Handy–Bessis bounds for the potential 5/r⁸ − 6/r⁶ + 3/r + 0.1r⁴ (three dimensions, ℓ = 0)

A particle in three dimensions has H = ½p² + V(r), with V = 5/r⁸ − 6/r⁶ + 3/r + 0.1r⁴ and ħ = m = 1. Its angular momentum is ℓ = 0. Bound the lowest level of this sector, E₀.

Bounds, including derived ones, are rounded outwards (lower ones down, upper ones up). Widths come from the printed numbers.

The reduced radial function u obeys −0.5u″ + Uu = Eu, with U = V, and vanishes at the origin faster than any power. The lowest state has no node, so μₜ = ∫rᵗu dr are the moments of a positive measure. For a test function h, (H − E)h = R with
  R = −0.5h″ + (0.1r⁴ + 3r⁻¹ − 6r⁻⁶ + 5r⁻⁸ − E)h.
At E = E₀, ∫Ru dr = 0. Taking h = rᵗ for any integer t gives
  0.1μₜ₊₄ − Eμₜ + 3μₜ₋₁ − 0.5t(t − 1)μₜ₋₂ − 6μₜ₋₆ + 5μₜ₋₈ = 0
With μ₀ = 1, in terms of E, μ₁, μ₋₁, μ₂, μ₋₂, μ₃, μ₋₃, μ₄, μ₋₄, μ₅, μ₋₅ and μ₋₆,
  μ₋₈ = 0.2E − 0.6μ₋₁ − 0.02μ₄ + 1.2μ₋₆
  μ₋₉ = −0.72 + 0.24Eμ₁ + 0.2Eμ₋₁ − 0.6μ₋₂ − 0.02μ₃ + 0.2μ₋₃ − 0.024μ₅ + 1.44μ₋₅
  μ₋₇ = −0.6 + 0.2Eμ₁ − 0.02μ₅ + 1.2μ₋₅
  μ₋₁₀ = 0.24E − 0.72μ₋₁ − 0.02μ₂ + 0.2Eμ₋₂ − 0.6μ₋₃ − 0.024μ₄ + 0.6μ₋₄ + 1.44μ₋₆

Their Hankel matrix must be positive, also when weighted by r. Where that fails, some h has R > 0, which the integral above forbids at E₀. At E = 3.4,
  h = r³ − 7r² + 15.9r − 12.18 + 3r⁻¹
  h″ = 6r − 14 + 6r⁻³
  R = 0.1r⁷ − 0.7r⁶ + 1.59r⁵ − 1.218r⁴ − 3.1r³ + 26.8r² − 78.06r + 96.112 − 46.74r⁻¹ + 9r⁻² − 9r⁻³ + 42r⁻⁴ − 90.4r⁻⁵ + 38.08r⁻⁶ + 61.5r⁻⁷ − 60.9r⁻⁸ + 15r⁻⁹
R is positive for r > 0, with minimum 0.011 at r ≈ 1.61. As h > 0 too, the local energy E + R/h exceeds E, and E₀ > 3.4 (Barta).
At E = 3.9,
  h = r⁴ − 12r³ + 54r² − 112r + 108.88 − 50r⁻¹ + 9r⁻²
  h″ = 12r² − 72r + 108 − 100r⁻³ + 54r⁻⁴
  R = 0.1r⁸ − 1.2r⁷ + 5.4r⁶ − 11.2r⁵ + 6.988r⁴ + 44.8r³ − 251.7r² + 634.8r − 814.632 + 521.64r⁻¹ − 191.1r⁻² + 149r⁻³ − 346r⁻⁴ + 612r⁻⁵ − 383.28r⁻⁶ − 260r⁻⁷ + 490.4r⁻⁸ − 250r⁻⁹ + 45r⁻¹⁰
R is positive for r > 0, with minimum 0.012 at r ≈ 2.27. Here h changes sign at r ≈ 0.701 and 2.82. Kept only where h < 0, so that hR < 0, the test function is a trial state of energy below E, so E₀ < 3.9.
The table has the best bounds found as more moments are used, each with an exactly checked h. Diagonalization guides the search for E. The interval's width is relative to the first excitation energy in this sector, E₁ − E₀ ≈ 3.16.

moments | matrix size | E₀ | width | seconds
r⁻⁷ to r⁵ | 7 | ≥ 1.8 | — | 0.04
r⁻⁸ to r⁶ | 8 | ≥ 1.8 | — | 0.05
r⁻⁹ to r⁷ | 9 | ≥ 3.45 | — | 0.07
r⁻¹¹ to r⁹ | 11 | [3.49, 3.74] | 0.079 | 0.1
r⁻¹³ to r¹¹ | 13 | [3.623, 3.6403] | 0.0055 | 0.2
r⁻¹⁵ to r¹³ | 15 | [3.6354, 3.6386] | 0.0010 | 0.3
r⁻¹⁷ to r¹⁵ | 17 | [3.63615, 3.63640] | 7.9×10⁻⁵ | 0.4
r⁻²¹ to r¹⁹ | 21 | [3.6362977, 3.6363006] | 9.2×10⁻⁷ | 0.8

With moments from r⁻¹¹ to r⁹: without the matrix weighted by r, only E₀ ≥ 1.4 is found.

Let E* be the lowest level for ℓ = 1. With test functions h,
  R = −0.5h″ + (0.1r⁴ + 3r⁻¹ + r⁻² − 6r⁻⁶ + 5r⁻⁸ − E)h
  0.1μₜ₊₄ − Eμₜ + 3μₜ₋₁ − 0.5(t + 1)(t − 2)μₜ₋₂ − 6μₜ₋₆ + 5μₜ₋₈ = 0
  μ₋₈ = 0.2E − 0.6μ₋₁ − 0.2μ₋₂ − 0.02μ₄ + 1.2μ₋₆
  μ₋₉ = −0.72 + 0.24Eμ₁ − 0.24μ₋₁ + 0.2Eμ₋₁ − 0.6μ₋₂ − 0.02μ₃ − 0.024μ₅ + 1.44μ₋₅
  μ₋₇ = −0.6 + 0.2Eμ₁ − 0.2μ₋₁ − 0.02μ₅ + 1.2μ₋₅
At E = 3.7,
  h = r³ − 7r² + 16r − 12.6 + 3.3r⁻¹
  h″ = 6r − 14 + 6.6r⁻³
  R = 0.1r⁷ − 0.7r⁶ + 1.6r⁵ − 1.26r⁴ − 3.37r³ + 28.9r² − 82.2r + 94.62 − 34.01r⁻¹ − 2.7r⁻² − 6r⁻³ + 42r⁻⁴ − 91r⁻⁵ + 40.6r⁻⁶ + 60.2r⁻⁷ − 63r⁻⁸ + 16.5r⁻⁹
R is positive for r > 0, with minimum 0.075 at r ≈ 2.75. Also h > 0, so E* > 3.7.
At E = 4.4,
  h = r⁴ − 12r³ + 54r² − 111.5r + 106.2 − 47r⁻¹ + 8r⁻²
  h″ = 12r² − 72r + 108 − 94r⁻³ + 48r⁻⁴
  R = 0.1r⁸ − 1.2r⁷ + 5.4r⁶ − 11.15r⁵ + 6.22r⁴ + 51.1r³ − 277.8r² + 676.6r − 801.78 + 413.9r⁻¹ − 76r⁻² + 96r⁻³ − 335r⁻⁴ + 609r⁻⁵ − 367.2r⁻⁶ − 275.5r⁻⁷ + 483r⁻⁸ − 235r⁻⁹ + 40r⁻¹⁰
R is positive for r > 0, with minimum 0.039 at r ≈ 2.52. Here h changes sign at r ≈ 0.670 and 3.08, so E* < 4.4.
Moments from r⁻²¹ to r¹⁹ put E* in [4.0645607, 4.0645638], and E* − E₀ in [0.4282601, 0.4282661].